The hyperfine ground state of a trapped electron with 44 nuclei

A spin 1/2, S₁, has H = Σ A S₁·I (model values, MHz) with 6 × ¹⁹F (I = 1/2, A = 60), 6 × ²³Na (I = 3/2, A = 50), 8 × ¹⁹F (I = 1/2, A = 40), 12 × ¹⁹F (I = 1/2, A = 30) and 12 × ²³Na (I = 3/2, A = 6). Bound the lowest energy E₀.

Bounds are rounded outwards (lower ones down, upper ones up), term by term in the sums for δ. Errors come from the printed bounds.

E₀ is at least the sum of the minima of H's parts, and for spins a ≤ b a dot product lies between −a(b+1) and ab. Nucleus by nucleus, E₀ ≥ −6×60×(1/2)×(1/2 + 1) − 6×50×(1/2)×(3/2 + 1) − 8×40×(1/2)×(1/2 + 1) − 12×30×(1/2)×(1/2 + 1) − 12×6×(1/2)×(3/2 + 1) = −1245.

Call the groups' total spins S₂ to S₆. A star of bonds has no sign problem, so by Perron–Frobenius the ground state has each at its largest size, K = 6×1/2 = 3 for S₂, 6×3/2 = 9 for S₃, 8×1/2 = 4 for S₄, 12×1/2 = 6 for S₅ and 12×3/2 = 18 for S₆. Lieb–Mattis gives its total spin, S = |3 + 9 + 4 + 6 + 18 − 1/2| = 79/2. The collinear state gives E₀ ≤ −(1/2)×(60×3 + 50×9 + 40×4 + 30×6 + 6×18) = −539, and group by group E₀ ≥ −60×(1/2)×(3 + 1) − 50×(1/2)×(9 + 1) − 40×(1/2)×(4 + 1) − 30×(1/2)×(6 + 1) − 6×(1/2)×(18 + 1) = −632.

Slice the couplings into nested layers, each with one coupling to a sum of spins S(…):
  10 S₁·S₂ ≥ −10×(1/2)×(3 + 1) = −20
  10 S₁·S(2,3) ≥ −10×(1/2)×(12 + 1) = −65
  10 S₁·S(2,3,4) ≥ −10×(1/2)×(16 + 1) = −85
  24 S₁·S(2,3,4,5) ≥ −24×(1/2)×(22 + 1) = −276
  6 S₁·S(2…6) ≥ −6×(1/2)×(40 + 1) = −123
So E₀ ≥ −569.

For spin 1/2 and A > 0 the ground state has every group up and the central spin down, mixed with single flip-flops. Its energy is −ΣAK/2 − δ, where the secular equation reads δ = Σ A²K/(2ΣAK + 2δ − A). Here 2ΣAK = 2156 and A²K = 60²×3 = 10800, 50²×9 = 22500, 40²×4 = 6400, 30²×6 = 5400, 6²×18 = 648. The right side falls with δ, so upper and lower bounds alternate, starting from half the largest A:
  δ ≤ 30 gives δ ≥ 10800/2156 + 22500/2166 + 6400/2176 + 5400/2186 + 648/2210 ≥ 5 + 10.38 + 2.94 + 2.47 + 0.29 = 21.08
  δ ≥ 21.08 gives δ ≤ 10800/2138.16 + 22500/2148.16 + 6400/2158.16 + 5400/2168.16 + 648/2192.16 ≤ 5.06 + 10.48 + 2.97 + 2.5 + 0.3 = 21.31
  δ ≤ 21.31 gives δ ≥ 10800/2138.62 + 22500/2148.62 + 6400/2158.62 + 5400/2168.62 + 648/2192.62 ≥ 5.049 + 10.471 + 2.964 + 2.49 + 0.295 = 21.269
  δ ≥ 21.269 gives δ ≤ 10800/2138.538 + 22500/2148.538 + 6400/2158.538 + 5400/2168.538 + 648/2192.538 ≤ 5.051 + 10.473 + 2.965 + 2.491 + 0.296 = 21.276
So E₀ ≥ −(2156/4 + 21.276) = −560.276, and E₀ ≤ −560.269.

From above, couple spins of sizes a and b to c (a ⊗ b → c), step by step. In a coupled state Sᵢ acts as gᵢS(X) (projection theorem), with g = 1 at first. Joining X to Y adds the energy G times the product S(X)·S(Y), where G = Σ A gᵢgⱼ over the bonds between them:
  Align S(2,3,4,5) to 22: g = 3/22 for spin 3, 2/11 for spin 4, 3/11 for spin 6 and 9/22 for spin 9.
  S₁ with S(2,3,4,5), 1/2 ⊗ 22 → 43/2: product (483.75 − 0.75 − 506)/2 = −11.5, G = 60×(3/22) + 50×(9/22) + 40×(2/11) + 30×(3/11) = 485/11, energy −11155/22; g scales by (0.75 − 11.5)/483.75 = −1/45 and 46/45.
  S(1…5) with S₆, 43/2 ⊗ 18 → 79/2: product (1599.75 − 483.75 − 342)/2 = 387, G = 6×(−1/45) = −2/15, energy −51.6.
So E₀ ≤ −11155/22 − 51.6 < −558.64, with S = 79/2.

Diagonalizing 6 states certifies −560.2731 ≤ E₀ ≤ −560.2730 MHz. Measured from the upper end, and relative to the 21.273 that it gains below the collinear state, the errors are 3219% for nuclei, 337% for groups, 41% for layers, 0.014% for δ's lower bound on E₀ and 7.7% for the coupled state. At total Sᶻ = 79/2, ⟨Sᶻ⟩ ≈ −0.481 for S₁, 2.995 for S₂, 8.990 for S₃, 3.997 for S₄, 5.998 for S₅ and 18.000 for S₆, which add up to it apart from rounding.